From DQG towards DQG+T1+T2, one inequality at a time: cis-diazene (HNNH), (6e, 6o)

The model geometry is planar C2v, with these bond lengths in Å: N1–N2 1.23; N1–H1, N2–H2 1.04. Angle: H1–N1–N2 113°. Dihedral: H1–N1–N2–H2 0°. H is the Coulomb Hamiltonian of 6 electrons in the 6 natural orbitals of a ¹A₁ CASSCF/cc-pVDZ solution, with 5 inner orbitals (3 a₁, 2 b₂) kept full. This finite model is defined by its integrals in double precision, and its lower bounds say nothing about the continuum.

Orbitals (C2v labels; main atomic weights):
1 (a₁): mixed; N 2p 60%, H 1s 33%
2 (b₂): mixed; N 2p 51%, H 1s 44%
3 (b₁): π(N1–N2); N 2p 99%
4 (a₂): π*(N1–N2); N 2p 100%
5 (a₁): σ*(N–H); H 1s 58%, N 2p 22%
6 (b₂): σ*(N–H); H 1s 54%, N 2p 36%

The determinant Φ with occupations |222000⟩ lies at −109.9960 hartree. E is H's lowest singlet eigenvalue, in millihartree (mEh) from there, and −E will be called the correlation energy. Starting from the DQG lower bound, how much does each short violated inequality of type T1 or T2 buy?

Energy bounds are rounded outwards (lower ones down, upper ones up). The gaps and percentages that follow come from the printed numbers.

⟨H⟩ is linear in the one- and two-electron density matrices (the moments), so its minimum under conditions that every state obeys is a lower bound, here certified in interval arithmetic. The minimizing moments are called the optimum. With annihilators a, occupations n = a†a and their total N, ⟨B†B⟩ ≥ 0 for any linear combination B of monomials aa (D), a†a† (Q) or a†a (G). For aaa (T1) or a†aa (T2), the three-electron terms cancel in ⟨B†B + BB†⟩ ≥ 0. The moments are spin-invariant, and obey the sum rules ⟨X(N − 6)⟩ = ⟨XS_z⟩ = 0 for X = 1 or a†a.

Full CI (52 ¹A₁ functions) gives a state Ψ with the leading weights |222000⟩ 0.928, |220200⟩ 0.045, |112011⟩ 0.010, |202002⟩ 0.0034, |121101⟩ 0.0030, |202020⟩ 0.0030 and occupations 1.978, 1.973, 1.903, 0.098, 0.025, 0.024. Ψ proves E ≤ −90.5224 and is numerically exact, so a lower bound's gap to that is its own slack. DQG gives E ≥ −95.65, a gap of 5.7% of the correlation energy, and DQG+T1+T2 gives E ≥ −90.6709 (0.16%, in 0.3 s). Each step below finds a few monomials that expose a violation in the last optimum, imposes the condition on all their combinations (a small block of its matrix), and minimizes again. Progress is given as a share of the way from DQG to DQG+T1+T2. Moments are uncertified, and those of the DQG optimum include the occupations 1.975, 1.971, 1.897, 0.103, 0.028, 0.026.

Step 1. The optimum violates T2 on orbitals 2 [mixed], 3 [π(N1–N2)], 4 [π*(N1–N2)] and 5 [σ*(N–H)]. Take B₁ = a†₅↓a₄↑a₂↑ and B₂ = a†₄↓a₄↑a₃↑ (braces are anticommutators).
rounded mean of | Ψ | DQG
{B₁†, B₁} = n₂↑n₄↑(1−n₅↓) + (1−n₂↑)(1−n₄↑)n₅↓ = n₅↓ + n₂↑n₄↑ − n₂↑n₅↓ − n₄↑n₅↓ | 0.0527 | 0.0523
{B₂†, B₂} = n₃↑n₄↑(1−n₄↓) + (1−n₃↑)(1−n₄↑)n₄↓ | 0.0011 | −0.0002
{B₁†, B₂} = −[n₄↑ + (1−n₄↑)]a†₂↑a†₄↓a₅↓a₃↑ = −a†₂↑a†₄↓a₅↓a₃↑ | 0.0056 | 0.0114
The last column's −0.0002 for B₂ is already impossible, and the cross term makes it worse. For B = B₁ − 3B₂, ⟨B†B + BB†⟩ = 0.0523 − 9×0.0002 − 6×0.0114 = −0.0179, against 0.0290 in Ψ. Then E ≥ −95.30, up by 0.35, and 7.0% of the way.

Step 2. The optimum violates T2 on orbitals 3 [π(N1–N2)], 4 [π*(N1–N2)] and 6 [σ*(N–H)]. Take B₁ = a†₆↑a₄↑a₃↑ and B₂ = a†₆↓a₄↑a₃↓.
rounded mean of | Ψ | after step 1
{B₁†, B₁} = n₃↑n₄↑(1−n₆↑) + (1−n₃↑)(1−n₄↑)n₆↑ = n₆↑ + n₃↑n₄↑ − n₃↑n₆↑ − n₄↑n₆↑ | 0.0010 | 0.0000
{B₂†, B₂} = n₃↓n₄↑(1−n₆↓) + (1−n₃↓)(1−n₄↑)n₆↓ | 0.0016 | −0.0004
{B₁†, B₂} = −[n₄↑ + (1−n₄↑)]a†₃↑a†₆↓a₆↑a₃↓ = −a†₃↑a†₆↓a₆↑a₃↓ | −0.0005 | −0.0024
The last column's −0.0004 for B₂ is already impossible, and the cross term makes it worse. For B = B₁ + B₂, ⟨B†B + BB†⟩ = 0.0000 − 0.0004 − 2×0.0024 = −0.0052, against 0.0016 in Ψ. Then E ≥ −95.21, up by 0.09, and 8.8% of the way.

Step 3. The optimum violates T2 on orbitals 1 [mixed], 3 [π(N1–N2)] and 4 [π*(N1–N2)]. Take B₁ = a†₁↓a₄↓a₃↑ and B₂ = a†₁↑a₄↑a₃↑.
rounded mean of | Ψ | after step 2
{B₁†, B₁} = (1−n₁↓)n₃↑n₄↓ + n₁↓(1−n₃↑)(1−n₄↓) = n₁↓ − n₁↓n₃↑ − n₁↓n₄↓ + n₃↑n₄↓ | 0.0015 | 0.0001
{B₂†, B₂} = (1−n₁↑)n₃↑n₄↑ + n₁↑(1−n₃↑)(1−n₄↑) | 0.0009 | 0.0000
{B₁†, B₂} = −[n₃↑ + (1−n₃↑)]a†₁↑a†₄↓a₄↑a₁↓ = −a†₁↑a†₄↓a₄↑a₁↓ | −0.0005 | −0.0020
In the last column B₂ has a mean square of about zero, which by Cauchy–Schwarz leaves no room for such a cross term. For B = B₁ + B₂, ⟨B†B + BB†⟩ = 0.0001 + 0.0000 − 2×0.0020 = −0.0039, against 0.0014 in Ψ. Then E ≥ −95.09, up by 0.12, and 11% of the way.

Step 4. The optimum violates T2 on orbitals 1 [mixed], 3 [π(N1–N2)], 4 [π*(N1–N2)] and 6 [σ*(N–H)]. Take B₁ = a†₃↓a₃↑a₁↑ and B₂ = a†₆↓a₄↑a₃↑.
rounded mean of | Ψ | after step 3
{B₁†, B₁} = n₁↑n₃↑(1−n₃↓) + (1−n₁↑)(1−n₃↑)n₃↓ = n₃↓ + n₁↑n₃↑ − n₁↑n₃↓ − n₃↑n₃↓ | 0.0017 | 0.0011
{B₂†, B₂} = n₃↑n₄↑(1−n₆↓) + (1−n₃↑)(1−n₄↑)n₆↓ | 0.0006 | 0.0003
{B₁†, B₂} = −[n₃↑ + (1−n₃↑)]a†₁↑a†₆↓a₄↑a₃↓ = −a†₁↑a†₆↓a₄↑a₃↓ | −0.0002 | −0.0024
In the last column the cross term's size exceeds the Cauchy–Schwarz limit √(0.0011×0.0003) = 0.0006. For B = B₁ + B₂, ⟨B†B + BB†⟩ = 0.0011 + 0.0003 − 2×0.0024 = −0.0034, against 0.0019 in Ψ. Then E ≥ −95.01, up by 0.08, and 13% of the way.

Step 5. The optimum violates T1 on orbitals 2 [mixed] and 5, 6 [σ*(N–H)]. Take B₁ = a₆↑a₅↓a₂↑ and B₂ = a₆↑a₅↑a₂↓.
rounded mean of | Ψ | after step 4
{B₁†, B₁} = n₂↑n₅↓n₆↑ + (1−n₂↑)(1−n₅↓)(1−n₆↑) = 1 − n₂↑ − n₅↓ − n₆↑ + n₂↑n₅↓ + n₂↑n₆↑ + n₅↓n₆↑ | 0.0051 | 0.0026
{B₂†, B₂} = n₂↓n₅↑n₆↑ + (1−n₂↓)(1−n₅↑)(1−n₆↑) | 0.0012 | −0.0003
{B₁†, B₂} = [n₆↑ + (1−n₆↑)]a†₂↑a†₅↓a₅↑a₂↓ = a†₂↑a†₅↓a₅↑a₂↓ | 0.0004 | 0.0020
The last column's −0.0003 for B₂ is already impossible, and the cross term makes it worse. For B = B₁ − B₂, ⟨B†B + BB†⟩ = 0.0026 − 0.0003 − 2×0.0020 = −0.0017, against 0.0055 in Ψ. Then E ≥ −94.99, up by 0.02, and 13% of the way.

Step 6. The optimum violates T1 on orbitals 3 [π(N1–N2)], 4 [π*(N1–N2)] and 6 [σ*(N–H)]. Take B₁ = a₆↑a₄↑a₃↓ and B₂ = a₆↓a₄↑a₃↑.
rounded mean of | Ψ | after step 5
{B₁†, B₁} = n₃↓n₄↑n₆↑ + (1−n₃↓)(1−n₄↑)(1−n₆↑) = 1 − n₃↓ − n₄↑ − n₆↑ + n₃↓n₄↑ + n₃↓n₆↑ + n₄↑n₆↑ | 0.0014 | 0.0006
{B₂†, B₂} = n₃↑n₄↑n₆↓ + (1−n₃↑)(1−n₄↑)(1−n₆↓) | 0.0008 | 0.0001
{B₁†, B₂} = [n₄↑ + (1−n₄↑)]a†₃↓a†₆↑a₆↓a₃↑ = a†₃↓a†₆↑a₆↓a₃↑ | 0.0005 | 0.0016
In the last column the cross term's size exceeds the Cauchy–Schwarz limit √(0.0006×0.0001) = 0.0002. For B = B₁ − B₂, ⟨B†B + BB†⟩ = 0.0006 + 0.0001 − 2×0.0016 = −0.0025, against 0.0012 in Ψ. Then E ≥ −94.95, up by 0.04, and 14% of the way.

Step 7. The optimum violates T2 on orbitals 1, 2 [mixed], 3 [π(N1–N2)], 4 [π*(N1–N2)] and 5, 6 [σ*(N–H)]. Take B₁ = a†₄↓a₆↓a₅↑, B₂ = a†₃↓a₆↑a₂↓ and B₃ = a†₃↓a₅↑a₁↓, with {B₁†, B₂} = 0.
rounded mean of | Ψ | after step 6
{B₁†, B₁} = (1−n₄↓)n₅↑n₆↓ + n₄↓(1−n₅↑)(1−n₆↓) = n₄↓ − n₄↓n₅↑ − n₄↓n₆↓ + n₅↑n₆↓ | 0.0516 | 0.0515
{B₂†, B₂} = n₂↓(1−n₃↓)n₆↑ + (1−n₂↓)n₃↓(1−n₆↑) | 0.0085 | 0.0087
{B₃†, B₃} = n₁↓(1−n₃↓)n₅↑ + (1−n₁↓)n₃↓(1−n₅↑) | 0.0069 | 0.0050
{B₁†, B₃} = −[n₅↑ + (1−n₅↑)]a†₃↓a†₆↓a₄↓a₁↓ = −a†₃↓a†₆↓a₄↓a₁↓ | 0.0091 | 0.0137
{B₂†, B₃} = [(1−n₃↓) + n₃↓]a†₂↓a†₆↑a₅↑a₁↓ = a†₂↓a†₆↑a₅↑a₁↓ | −0.0056 | −0.0060
For B = B₁ − 2B₂ − 3B₃, the last column gives ⟨B†B + BB†⟩ = 0.0515 + 4×0.0087 + 9×0.0050 − 6×0.0137 − 12×0.0060 = −0.0229, against 0.0259 in Ψ. Then E ≥ −94.89, up by 0.06, and 15% of the way.

Step 8. The optimum violates T2 on orbitals 2 [mixed], 3 [π(N1–N2)] and 4 [π*(N1–N2)]. Take B₁ = a†₃↓a₄↑a₂↑ and B₂ = a†₂↓a₄↑a₃↑.
rounded mean of | Ψ | after step 7
{B₁†, B₁} = n₂↑(1−n₃↓)n₄↑ + (1−n₂↑)n₃↓(1−n₄↑) = n₃↓ − n₂↑n₃↓ + n₂↑n₄↑ − n₃↓n₄↑ | 0.0570 | 0.0546
{B₂†, B₂} = (1−n₂↓)n₃↑n₄↑ + n₂↓(1−n₃↑)(1−n₄↑) | 0.0004 | 0.0000
{B₁†, B₂} = −[n₄↑ + (1−n₄↑)]a†₂↑a†₂↓a₃↓a₃↑ = −a†₂↑a†₂↓a₃↓a₃↑ | −0.0031 | −0.0071
In the last column B₂ has a mean square of about zero, which by Cauchy–Schwarz leaves no room for such a cross term. For B = B₁ + 5B₂, ⟨B†B + BB†⟩ = 0.0546 + 25×0.0000 − 10×0.0071 = −0.0164, against 0.0360 in Ψ. Then E ≥ −94.88, up by 0.01, and 15% of the way.

Some later steps, taken in the same way:
step | type | the block's lowest eigenvalue | E ≥ | of the way | gap over −E
10 | T1 | −0.00094 | −94.70 | 19% | 4.6%
15 | T1 | −0.00071 | −93.99 | 33% | 3.8%
20 | T2 | −0.00066 | −93.56 | 42% | 3.4%
30 | T1 | −0.00056 | −93.01 | 53% | 2.7%
40 | T1 | −0.00045 | −92.67 | 60% | 2.4%

At step 10, withdrawing the block of step 1, 2, 3, 4, 5, 6, 7 or 8 would cost 0.42, under 0.01, under 0.01, 0.05, 0.01, 0.01, 0.03 or under 0.01 mEh. After step 40, the whole matrices still have an eigenvalue of −0.0018 in T1 and −0.0033 in T2.